A donor in a parabolic well and a perpendicular magnetic field

The confinement has ω_z = 1, and B = 3 lies along z. In effective atomic units and without spin, H = ½(p + A)² + ½z² − 1/r, with A = (−1.5y, 1.5x, 0). Enclose E, the lowest level with L_z = m = −2 and even parity under z → −z, in the 3D continuum.

Bounds, including intermediate ones, are rounded outwards (lower ones down, upper ones up). Gaps and percentages come from the printed numbers.

In this sector H = H₀ − 1/r with H₀ = ½p² + 1.125ρ² + ½z² − 3, where ρ² = x² + y². Its transverse frequency is 1.5. Its spectrum in the sector starts at E₀ = 3·1.5 + 0.5·1 − 3 = 2.

Dropping the harmonic terms leaves the Coulomb level n = 3, so E ≥ −1/18 − 3. By the diamagnetic inequality, 0.255(p + A)² − 1/r ≥ −0.5/0.51. The rest of H is at least 1.0849, so E ≥ 0.1045. The tangent 1.125ρ² ≥ 2.923 − 1.89875/ρ² turns |m| = 2 into 0.45 and n into 1.45, so dropping the well in z, E ≥ −0.3149. Giving 0.07p² to the attraction puts its level n = 3 at −(1/18)/0.14. Then H₀ − 0.07p² starts at 5·√0.86 − 3 ≥ 1.6368. Together, E ≥ 1.2399. From above, the trial function r² e^(−λr) with nℓ = 3d has ⟨H⟩ = 0.5λ² − (1/3)λ − 3 + 14.5/λ², and λ = 2.4 gives E ≤ 1.5974.

To prove E ≥ ε, show that H − ε has no negative eigenvalue. For a share t of the kinetic energy, write H − ε = [t(p² + λ²)/2 − 1/r] + W. The bracket is diagonal in the Sturmians, which are Coulomb functions with the common exponent λ and ⟨1/r⟩ = 1. Its entries are tλn − 1, with n = radial nodes + ℓ + 1, so only the first few are negative. If W ≥ 0, then W ≥ WP(PWP)⁻¹PW for any projector P (Aronszajn), and with P on a few Sturmians that leaves a finite matrix. For one function φ, with w = ⟨s, Wφ⟩ on each Sturmian s, the determinant changes sign, so that one negative eigenvalue is lifted, if ⟨φ, Wφ⟩ + Σw²/(tλn − 1) < 0. Sturmians left out of a table have w = 0.

Take t = 0.1043, λ = 3 and ε = 1.2627. Then H₀ − 0.05215p² starts at 5·√0.8957 − 3 ≥ 1.73207. That is at least ε + tλ²/2 = 1.73205, so W ≥ 0. For the single Sturmian φ with nℓ = 3d,
  Wφ = [8.0613/r − 8.7627 + 1.125ρ² + ½z²]φ.
The table has each operator's element between s and φ at λ = 1. By scaling, w is their sum with the weights −8.7627/3 = −2.9209, 1.125/3³ ≈ 0.041667 and 0.5/3³ ≈ 0.018519, plus 8.0613 for s = φ.
s (nℓ) | overlap | ρ² | z² | w | tλn − 1 | w²/(tλn − 1)
3d | 3 | 36 | 6 | 0.9097 | −0.0613 | −13.50
4d | −√6/2 | −18√6 | −3√6 | 1.604 | 0.2516 | 10.23
5d | 0 | 36√21/7 | 6√21/7 | 1.055 | 0.5645 | 1.972
5g | 0 | −30√7/7 | 30√7/7 | −0.2625 | 0.5645 | 0.1221
6d | 0 | −9√14/7 | −3√14/14 | −0.2153 | 0.8774 | 0.05283
6g | 0 | 3√70/7 | −3√70/7 | 0.08300 | 0.8774 | 0.0079
The last column and ⟨φ, Wφ⟩ = 0.9097 add up to −0.21 < 0. That lifts the bracket's only negative entry, so E ≥ 1.2627.

Now P takes all Sturmians with n ≤ N. The upper bound is Rayleigh–Ritz's in the same shells, with its own λ, and both are checked in interval arithmetic.
N | functions | λ | t | lower | upper | gap/binding | seconds, given λ
3 | 1 | 2.7 | 0.1181 | 1.265 | 1.60 | 0.46 | 0.01
4 | 2 | 3.5 | 0.0845 | 1.266 | 1.41 | 0.20 | 0.01
5 | 4 | 2.9 | 0.1079 | 1.2688 | 1.305 | 0.050 | 0.01
7 | 9 | 2.9 | 0.1078 | 1.26951 | 1.2724 | 0.0040 | 0.01
9 | 16 | 4 | 0.06924 | 1.269875 | 1.27007 | 2.7e-4 | 0.02
12 | 30 | 4 | 0.06923 | 1.269876 | 1.2699161 | 5.5e-5 | 0.02
16 | 56 | 5 | 0.048 | 1.26991213 | 1.26991237 | 3.3e-7 | 0.01
The binding energy obeys 0.73008763 ≤ E₀ − E ≤ 0.73008787, and relative gaps use its lower end. The earlier lower bounds fall short of the best upper one by 592% (free atom), 160% (diamagnetic inequality), 217% (tangent), 4.1% (shared kinetic energy) and 0.99% (one-function projection). For a host like GaN (mass 0.22, permittivity 9.5) the energy unit is 66.3 meV, so this level lies about 48.4 meV below E₀ at 378 T.

Keeping only the lowest angular momenta, at N = 12 and the same λ, with t searched afresh:
max ℓ | its weight in ψ at N = 16 (uncertified) | lower | upper
2 | 0.9874 | 1.2694 | 1.300
4 | 0.0124 | 1.269875 | 1.27073
6 | 1.7e-4 | 1.269875 | 1.269933
8 | 2.3e-6 | 1.269876 | 1.2699164

The best Ritz function's moments (uncertified), with the first trial's in brackets, are ⟨1/r⟩ ≈ 0.747 (0.800), ⟨ρ²⟩ ≈ 1.87 (2.08) and ⟨z²⟩ ≈ 0.440 (0.347).

Other levels, bounded the same way:
sector | level | lower | upper | level − E ≥ | ≤
m = 0, even in z | 1 | 0.51985 | 0.51986 | −0.75007 | −0.75005
m = 0, odd in z | 1 | 2.14812 | 2.14814 | 0.87820 | 0.87823
m = −1, even in z | 1 | 1.07870 | 1.07873 | −0.19122 | −0.19118

Varying B:
B | E₀ | binding at least | at most
1.05 | 1.025 | 0.47026 | 0.47030
2.1 | 1.55 | 0.63045 | 0.63049
3 | 2 | 0.73008 | 0.73009
4.2 | 2.6 | 0.83581 | 0.83588